A one-dimensional cluster ABC with contact forces

The real line holds one particle A of mass 1, one particle B of mass 5 and one particle C of mass 3. H = Σpᵢ²/2mᵢ + Σgᵢⱼδ(xᵢ − xⱼ) over three pairs (ħ = 1), where g(AB) = 1, g(AC) = −3 and g(BC) = −2. Is ABC stable, and where is the bottom E of its spectrum?

Decimal bounds, including those on the margin of stability, are rounded outwards (lower ones down, upper ones up). Percentages come from the printed bounds.

A pair of reduced mass μ has the cusp exp(−κ|x|), with κ = −μg: κ(AB) = −1 × 5/6 = −5/6, κ(AC) = 3 × 3/4 = 9/4 and κ(BC) = 2 × 15/8 = 15/4. So AC is bound at −½ × 9/4 × 3 = −27/8 and BC is bound at −½ × 15/4 × 2 = −15/4.

Hall–Post: the internal kinetic energy is the sum of the pairs' relative ones with weights (mᵢ + mⱼ)/9, and each weight divides that pair's energy. Dropping the AB repulsion leaves E ≥ −(27/8)/(4/9) − (15/4)/(8/9) = −189/16 = −11.8125.

Barta: E is at least the least Hψ/ψ of any positive ψ. The product ψ of the three cusps cancels every δ, and decays in each gap at the rate a = Σκ of the pairs spanning it. With vᵢ = −∂ᵢ ln ψ/mᵢ, the three orderings up to reflection have
ordering | a | v | Hψ/ψ = −Σ½mv² | probability
ABC | 17/12, 6 | −17/12, −11/12, 2 | −289/288 − 605/288 − 6 = −437/48 | 35/124
ACB | 17/12, 35/12 | −17/12, −1/2, 7/12 | −289/288 − 3/8 − 245/288 = −107/48 | 18/31
BAC | 35/12, 6 | −7/12, −37/12, 2 | −245/288 − 1369/288 − 6 = −557/48 | 17/124
The least value, in BAC, proves E ≥ −557/48 ≥ −11.6042. The probabilities go as 1/Πa, and averaging gives E ≤ −8117/1488 ≤ −5.4549.

The v need not be a gradient. Squaring ∂ᵢ + mᵢvᵢ proves E ≥ −max Σ½mv² whenever the separation speeds of two neighbours, before and after their exchange, add up to at least −2g: −2 for AB, 6 for AC and 4 for BC. The optimum rounds to this, with v reversed and negated in mirror images.
ordering | v | Σ½mv²
ABC | −1.08, −0.79, 1.67 | 6.3268
ACB | −2.69, −0.63, 0.91 | 6.28365
BAC | −0.3, −2.59, 1.35 | 6.3128
In ACB, for instance, AC has 2.06 + 3.94 = 6 with CAB and CB has 1.54 + 2.46 = 4 with ABC. Hence E ≥ −6.3268.

For an upper bound, let the rate in a gap depend freely on the two groups that it separates: a = 1.9 for A–BC, 3.5 for B–AC and 5.5 for C–AB.
ordering | probability | v | Σ½mv² | contacts Σga
ABC | 0.3211 | −1.9, −0.72, 11/6 | 8.143 | 1.9 − 11 = −9.1
ACB | 0.5046 | −1.9, −8/15, 0.7 | 3.457 | −5.7 − 7 = −12.7
BAC | 0.1743 | −0.7, −2, 11/6 | 8.267 | 3.5 − 16.5 = −13
The unrounded entries give E ≤ −5.7965, and sums of 3, 8 and 24 such functions give −5.8649, −5.9344 and −5.9477 (0.51 s).

Against E ≤ −5.9477, relative gaps are 99% for Hall–Post, 95% for Barta and 6.0% for the unrounded v, whose bound is −6.3064 (4 ms). Dropping the AB repulsion lowers that to −7.427. Uncertified, the optimum's multipliers (and the trial state) give probability 0.388 (0.465) to ACB, 0.355 (0.346) to ABC and 0.257 (0.189) to BAC, while ⟨δ⟩ is 0.76 (1.13) for AB, 2.09 (1.98) for AC and 3.55 (3.55) for BC.

Thresholds are −15/4 for A + BC, −27/8 for B + AC and 0 for C + AB. So ABC is stable, by at least 2.1977 and at most 2.5564, against A + BC.